A one-dimensional atom A₂BC with contact forces

The real line holds two bosons A of mass 2 and charge −1, one particle B of mass 5 and charge −1 and a fixed centre C of charge 1. H = Σpᵢ²/2mᵢ + Σgᵢⱼδ(xᵢ − xⱼ) over six pairs (ħ = 1), with the charges' products g(AA) = 1, g(AB) = 1, g(AC) = −1 and g(BC) = −1. Is A₂BC stable, and where is the bottom E of its spectrum?

Decimal bounds are rounded outwards (lower ones down, upper ones up). Percentages come from the printed bounds.

A pair of reduced mass μ has the cusp exp(−κ|x|), with κ = −μg: κ(AA) = −1 × 1 = −1, κ(AB) = −1 × 10/7 = −10/7, κ(AC) = 1 × 2 = 2 and κ(BC) = 1 × 5 = 5. So AC is bound at −½ × 2 × 1 = −1 and BC is bound at −½ × 5 × 1 = −5/2.

Share each particle's kinetic energy equally among its attractive pairs (one for A, one for B), which then have reduced masses μ(AC) = 2 and μ(BC) = 5. Dropping the AA and AB repulsion leaves E ≥ −Σμg²/2 = −9/2 = −4.5000.

Barta: E is at least the least Hψ/ψ of any positive ψ. The product ψ of the six cusps cancels every δ, and decays in each gap at the rate a = Σκ of the pairs spanning it. With vᵢ = −∂ᵢ ln ψ/mᵢ, the six orderings up to reflection have
ordering | a | v | Hψ/ψ = −Σ½mv²
AABC | −3/7, 8/7, 9 | 3/14, −11/14, −11/7, 0 | −9/196 − 121/196 − 605/98 = −335/49
AACB | −3/7, 8/7, 15/7 | 3/14, −11/14, 0, 3/7 | −9/196 − 121/196 − 45/98 = −55/49
ABAC | −3/7, 32/7, 9 | 3/14, −1, −31/14, 0 | −9/196 − 5/2 − 961/196 = −365/49
ABCA | −3/7, 32/7, −3/7 | 3/14, −1, 0, −3/14 | −9/196 − 5/2 − 9/196 = −127/49
ACAB | −3/7, 32/7, 15/7 | 3/14, 0, 17/14, 3/7 | −9/196 − 289/196 − 45/98 = −97/49
BAAC | 15/7, 32/7, 9 | −3/7, −17/14, −31/14, 0 | −45/98 − 289/196 − 961/196 = −335/49
The least value, in ABAC, proves E ≥ −365/49 ≥ −7.4490. The rate between A and ABC is −3/7, so ψ is not normalizable and is no trial state.

The v need not be a gradient. Squaring ∂ᵢ + mᵢvᵢ proves E ≥ −max Σ½mv² whenever the separation speeds of two neighbours, before and after their exchange, add up to at least −2g: −2 for AA, −2 for AB, 2 for AC and 2 for BC. The centre C keeps v = 0. The optimum rounds to this, with v reversed and negated in mirror images.
ordering | v | Σ½mv²
AABC | 0, −0.31, −1.02, 0 | 2.6971
AACB | 0, −0.53, 0, 0.98 | 2.6819
ABAC | 0, −0.29, −1.58, 0 | 2.70665
ABCA | −0.1, −1, 0, 0.42 | 2.6864
ACAB | −0.45, 0, 1.47, 0.37 | 2.70565
BAAC | 0, −0.55, −1.55, 0 | 2.705
In ABCA, for instance, AB has −0.9 − 1.1 = −2 with BACA, BC has 1 + 1 = 2 with ACBA and CA has 0.42 + 1.58 = 2 with ABAC. Hence E ≥ −2.70665.

For an upper bound, let the rate in a gap depend freely on the two groups that it separates: a = 0.047 for A–ABC, 3.9 for B–A₂C, 6.8 for C–A₂B, 0.94 for A₂–BC and 5.1 for AB–AC.
ordering | probability | v | Σ½mv² | contacts Σga
AABC | 0.0334 | −0.0235, −0.4465, −1.172, 0 | 3.634 | 0.047 + 0.94 − 6.8 = −5.813
AACB | 0.0583 | −0.0235, −0.4465, 0, 0.78 | 1.721 | 0.047 − 0.94 − 3.9 = −4.793
ABAC | 0.0062 | −0.0235, −1.0106, −0.85, 0 | 3.276 | 0.047 + 5.1 − 6.8 = −1.653
ABCA | 0.8913 | −0.0235, −1.0106, 0, 0.0235 | 2.554 | 0.047 − 5.1 − 0.047 = −5.1
ACAB | 0.0107 | −0.0235, 0, 0.6, 0.78 | 1.882 | −0.047 − 5.1 + 3.9 = −1.247
BAAC | 0.0001 | −0.78, −0.6, −0.85, 0 | 2.604 | 3.9 + 5.1 − 6.8 = 2.2
The unrounded entries give E ≤ −2.5036, and sums of 3, 8 and 24 such functions, with identical particles told apart and then symmetrized, give −2.5219, −2.5393 and −2.5686 (1.4 s).

Against E ≤ −2.5686, relative gaps are 75% for shared kinetic energy, 190% for Barta and 4.7% for the unrounded v, whose bound is −2.6903 (10 ms). Dropping the AA repulsion lowers that to −2.823. Dropping the AB repulsion lowers that to −3.872.

The same bound on the fragments gives thresholds of at least −2.6325 for A + ABC, −5/2 for A₂ + BC, at least −1.3889 for B + A₂C, −1 for AB + AC and 0 for C + A₂B. The upper bound is not below the value for A + ABC, so stability is left open.